A lower bound on the ³P° energy of Sr³⁴⁺ from three moments of the distance between electrons

In Sr³⁴⁺, N = 4 electrons move around a fixed nucleus of charge Z = 38. In atomic units their nonrelativistic Hamiltonian is H = Σ h_i + Σ 1/r_ij, with h = −½∇² − Z/r and the second sum over the 6 pairs. We bound E, the lowest energy with total spin S = 1, orbital angular momentum L = 1 and odd parity, in the continuum and not just in a basis set. H conserves those and the z components of S and L, so we fix them all. States and levels of H always mean those of this sector. Working is shown rounded, but the final bounds have been verified in interval arithmetic from the exact integrals. Bounds on E are rounded outwards, and the windows between them come from the printed numbers. Some other working uses unrounded values, so its last digits may not match, and a number printed as zero may only be small.

Shells and pairs
The levels of h are −Z²/2n², which is −722 for the K shell (1s) and −180.5 for the L shell (2s and 2p). Call everything orthogonal to them external, or X. There h ≥ −Z²/18 = −80.2. The lowest occupation of the shells is K²L², with a one-electron energy of −(5/4)Z² = −1805. Its only ³P° term comes from the configuration 1s² 2s 2p.

The mean of any function of r₁₂ in a pair state is a combination of the direct and exchange radial integrals F^k and G^k of its k-th Legendre component. For Z = 1 these are:
integral | r₁₂ | 1/r₁₂ | 1/r₁₂²
F⁰(1s,1s) | 35/16 | 5/8 | 2/3
F⁰(1s,2s) | 1007/162 | 17/81 | 0.09007
G⁰(1s,2s) | −896/19683 | 16/729 | 512/10935
F⁰(1s,2p) | 2549/486 | 59/243 | 0.08833
G¹(1s,2p) | −896/2187 | 112/2187 | 256/3645
F⁰(2s,2p) | 2001/256 | 83/512 | 17/420
G¹(2s,2p) | −837/256 | 45/512 | 3/56

They scale as 1/Z, Z and Z². Here are the pair states at Z = 38, with the mean number of pairs that the ³P° term has in each.
pair | number | integrals | ⟨r₁₂⟩ | ⟨1/r₁₂⟩ | ⟨1/r₁₂²⟩
1s² ¹S | 1 | F⁰ | 0.05757 | 23.75 | 962.7
1s2s ¹S | 1/2 | F⁰ + G⁰ | 0.1624 | 8.809 | 197.7
1s2s ³S | 3/2 | F⁰ − G⁰ | 0.1648 | 7.141 | 62.45
1s2p ¹P° | 1/2 | F⁰ + (1/3)G¹ | 0.1344 | 9.875 | 161.4
1s2p ³P° | 3/2 | F⁰ − (1/3)G¹ | 0.1416 | 8.578 | 93.74
2s2p ³P° | 1 | F⁰ − (1/3)G¹ | 0.2344 | 5.047 | 32.66

The upper bound
Summed over the pairs, the repulsion is 23.75 + (1/2)·8.809 + (3/2)·7.141 + (1/2)·9.875 + (3/2)·8.578 + 5.047 = 61.7, so the hydrogenic state has the energy −1743.3. With Z − q in place of Z in its orbitals, it has −(5/4)(Z² − q²) + 1.624(Z − q). That is least at q = 0.650, and gives E ≤ −1743.8. Hydrogenic orbitals with the separate charges 37.7 for 1s, 36.8 for 2s and 36.1 for 2p, made orthogonal in order of n, give E ≤ −1744.1.

A first lower bound
Bazley's inequality says that 1/r₁₂ ≥ Π(Π r₁₂ Π)⁻¹Π for any projector Π on pair states. For each pair we may choose Π according to where the other electrons are, since that commutes with everything that acts on the pair. Take Π to project on the KK, KL or LL pair states, whichever makes the number of K electrons 2. The resulting Hamiltonian conserves the occupation of the shells. With two K electrons, each pair within the K and L shells keeps a repulsion of 1/⟨r₁₂⟩. All other pairs keep nothing.

In K²L² the repulsion kept is 17.37 + (1/2)·6.158 + (3/2)·6.069 + (1/2)·7.439 + (3/2)·7.061 + 4.267 = 48.1, which gives an energy of −1756.9. In K²LX, the K and L electrons must have spin 1/2. Of such terms, 1s² 2s ²S keeps the least repulsion, 17.37 + (1/2)·6.158 + (3/2)·6.069 = 29.6. In the same way, each other occupation that occurs in the sector has a floor under its energy.
occupation | one-electron energy ≥ | lowest term | repulsion kept | floor
K²LX | −1704.7 | 1s² 2s ²S | 29.6 | −1675.2
K²X² | −1604.4 | 1s² ¹S | 17.4 | −1587.1
KL³ | −1263.5 | – | 0 | −1263.5
KL²X | −1163.2 | – | 0 | −1163.2
KLX² | −1062.9 | – | 0 | −1062.9
L⁴ | −722.0 | – | 0 | −722.0
L³X | −621.7 | – | 0 | −621.7
L²X² | −521.4 | – | 0 | −521.4
Of the remaining occupations that symmetry doesn't rule out, KX³ has the lowest floor, −962.7.
Every floor is higher, so E ≥ −1756.9.

Spending the spare energy
The other occupations have energy to spare, and we can trade it for more repulsion in the lowest one. Write V = 1/r₁₂, W = Π(Π r₁₂ Π)⁻¹Π and Q = 1 − Π. Bazley's inequality loses Δ = ΠVΠ − W. For any operator Y, expanding (1 − r₁₂Y)†V(1 − r₁₂Y) ≥ 0 gives V ≥ Y + Y† − Y†r₁₂Y. With Y = (1 − τ)W + τVΠ, that is V ≥ ΠVΠ − (1 − τ)²Δ + τ(QVΠ + ΠVQ). The last term takes the pair out of Π, and we remove it by completing a square with any κ > 0:
V ≥ ΠVΠ − (1 − τ)²Δ − τ²σ²/κ − κQ, where σ² = ΠV²Π − (ΠVΠ)².
The best τ is Δκ/(Δκ + σ²), which recovers τΔ. In return, a pair that is outside Π now attracts with strength κ. We use this only where the other electrons' shells are those of K²L² less a pair in Π, with its own κ and τ for KK, KL and LL pairs, and keep Bazley's inequality elsewhere.

For example, 1s2p ³P° has Δ = 8.578 − 1/0.1416 = 1.52 and σ² = 93.74 − 8.578² = 20.2. For small κ a class of pairs recovers about κΔ²/σ². Summed over the pairs:
pairs | Δ | σ² | Δ²/σ²
KK | 6.38 | 399 | 0.10
KL | 6.43 | 139 | 0.30
LL | 0.780 | 7.19 | 0.085

Each other occupation pays for every pair whose removal leaves the same shells as removing a pair from K²L². Its spare energy, the height of its floor above −1756.9, has to cover both that payment and the gain in the bound.
occupation | spare energy | payment
K²LX | 81.7 | 2κ_KL + κ_LL
K²X² | 169.8 | κ_LL
KL³ | 493.4 | 3κ_KK + 3κ_KL
KL²X | 593.6 | κ_KK + 2κ_KL
KLX² | 693.9 | κ_KL
L⁴ | 1035 | 6κ_KK
L³X | 1135 | 3κ_KK
L²X² | 1235 | κ_KK

The occupation with the least to spare for each payment is K²LX. A unit of its spare energy buys at first 0.30/2 = 0.15 from KL pairs or 0.085 from LL pairs. It pays nothing for KK pairs, so only the other occupations limit κ_KK. We optimize the prices in several forms, to two digits, and note which occupation has the least left over.
form | κ_KK | κ_KL | κ_LL | least left over | gain
all equal | 25 | 25 | 25 | K²LX | 5.8
only KK pairs | 160 | 0 | 0 | KL³ | 4.6
only KK and KL pairs | 120 | 36 | 0 | K²LX | 8.2
only KK and LL pairs | 160 | 0 | 76 | K²LX | 5.3
all free | 130 | 31 | 11 | K²LX | 8.5

The proof
KK pairs: σ²/κ is 399/130 = 3.07, so take τ = 0.68 ≈ 6.38/(6.38 + 3.07). The loss is 0.32²·6.38 + 0.68²·3.07 = 2.07.
KL pairs: σ²/κ is 139/31 = 4.50, so take τ = 0.59 ≈ 6.43/(6.43 + 4.50). The loss is 0.41²·6.43 + 0.59²·4.50 = 2.65.
LL pairs: σ²/κ is 7.19/11 = 0.654, so take τ = 0.54 ≈ 0.780/(0.780 + 0.654). The loss is 0.46²·0.780 + 0.54²·0.654 = 0.356.
So K²L² keeps a repulsion of 61.7 − 5.1 = 56.6, for an energy of −1748.4. After paying, the lowest other floors are −1675.2 − 2·31 − 11 = −1748.2 for K²LX, −1263.5 − 3·130 − 3·31 = −1746.5 for KL³ and −1587.1 − 11 = −1598.1 for K²X².

Result
−1748.4 ≤ E ≤ −1744.1. The window of 4.3 is 7.0% of the hydrogenic state's repulsion, where Bazley's inequality alone left 12.8.